Local energies of the spin-1 Heisenberg bond-alternating chain with single-ion anisotropy

Each cell n ∈ ℤ has spins aₙ and bₙ of length 1 (ħ = 1), and

H = Σₙ [aₙ·bₙ + 0.75 bₙ·aₙ₊₁ − 0.5 [(aᶻₙ)² + (bᶻₙ)²]].

Bound the ground-state energy per cell, e, by Barta's inequality with Jastrow functions.

Bounds are rounded outwards (lower ones down, upper ones and ⟨H⟩ up), but values after ≈ are rounded to the nearest. Gaps come from the printed bounds.

Turning every aₙ by π about z leaves no positive off-diagonal element. The ground state is then nonnegative, so for any ψ > 0, e is an average of the local energy Hψ/ψ per cell over configurations, and at least its minimum. For spins of length s and z component m, put ψ = φ Π √binomial(2s, s + m). A step from m to m ± 1 then contributes s ∓ m in place of a square root. A pattern lists the sites in the order a₁, b₁, a₂, … and repeats. In patterns, +, 0 and − are m = 1, 0 and −1.

For φ = 1 the local energy is 0.75 on ++, −2.25 on +0, −6.25 on +−, −1.75 on 00, −4.25 on +0+− and −3.25 on +−00, and a search of all patterns finds nothing lower than −6.25.

For φ = Πₙ u^((aᶻₙ)² + (bᶻₙ)²), lowering aᶻₙ and raising bᶻₙ multiplies φ by u^(−2aᶻₙ + 2bᶻₙ + 2); lowering bᶻₙ and raising aᶻₙ₊₁, by u^(−2bᶻₙ + 2aᶻₙ₊₁ + 2) (with the values before the move).

pattern | local energy | at u = 3/2
++ | 0.75 | 0.7500
+0 | −2.25 | −2.2500
+− | −2.75 − 3.5u⁻² | −4.3056
00 | −1.75u² | −3.9375
+−00 | −1.75 − u⁻² − 0.5u² | −3.3194

Each piece of the local energy depends on at most two consecutive spins, so a configuration is a path through overlapping words, and the lowest is a cycle. The table shows a few, including the lowest from a search of them all, the pattern +−, so e ≥ −155/36 ≈ −4.3056.

For φ = Πₙ u^((aᶻₙ)² + (bᶻₙ)²) v^(aᶻₙbᶻₙ) w^(bᶻₙaᶻₙ₊₁), lowering aᶻₙ and raising bᶻₙ multiplies φ by u^(−2aᶻₙ + 2bᶻₙ + 2) v^(aᶻₙ − bᶻₙ − 1) w^(−bᶻₙ₋₁ + aᶻₙ₊₁); lowering bᶻₙ and raising aᶻₙ₊₁, by u^(−2bᶻₙ + 2aᶻₙ₊₁ + 2) v^(−aᶻₙ + bᶻₙ₊₁) w^(bᶻₙ − aᶻₙ₊₁ − 1).

pattern | local energy | at u = 13/12, v = 9/16, w = 2/3
++ | 0.75 | 0.7500
+0 | −0.5 − w − 0.75v | −1.5885
+− | −2.75 − 2u⁻²vw² − 1.5u⁻²v²w | −3.4456
00 | −u²v⁻¹ − 0.75u²w⁻¹ | −3.4067
++−− | −0.75 − 1.5u⁻²v⁻²w | −3.4430
+−−+ | −1.25 − 2u⁻²vw⁻² | −3.4068

With words of four spins, the search finds no cycle below the pattern +−, so e ≥ −9317/2704 ≈ −3.4456.

A matrix-product state of bond dimension 32 gives e ≤ −3.228. Each row below optimizes one factor for every product of z components of its type and of even degree. Distances count places in the order above. The factors printed above were simplified, so a row of the same type can do better. A gap is the distance to −3.228 as a fraction of that bound's depth below the infinite-temperature energy of −2/3.

products | factors | e ≥ | gap | some lowest patterns | ⟨H⟩ in ψ | time
one site | 2 | −4.207 | 38% | 00, −+ | −2.158 | 0.01 s
pairs, distance ≤ 1 | 4 | −3.432 | 8.0% | +−, 00, −+ | −2.926 | 0.02 s
pairs, distance ≤ 2 | 6 | −3.432 | 8.0% | +−, 00, −+ | −2.717 | 0.02 s
pairs, distance ≤ 3 | 8 | −3.341 | 4.4% | +−, 00, −+ | −2.979 | 0.2 s
degree ≤ 4, distance ≤ 1 | 6 | −3.407 | 7.0% | +−, 00, −+ | −2.829 | 0.02 s
degree ≤ 4, distance ≤ 2 | 16 | −3.371 | 5.6% | +−, 00, −+ | −2.811 | 0.05 s

So local energies and that state give −3.341 ≤ e ≤ −3.228. The lower bound comes from the optimized factors of the row “pairs, distance ≤ 3”, by a separate certificate that is not printed. For comparison, locally translation-invariant density matrices on six spins give e ≥ −3.274 (1 s), a gap of 0.046, which is 2.5 times narrower than the 0.113 of local energies. Altogether, with those density matrices, −3.274 ≤ e ≤ −3.228.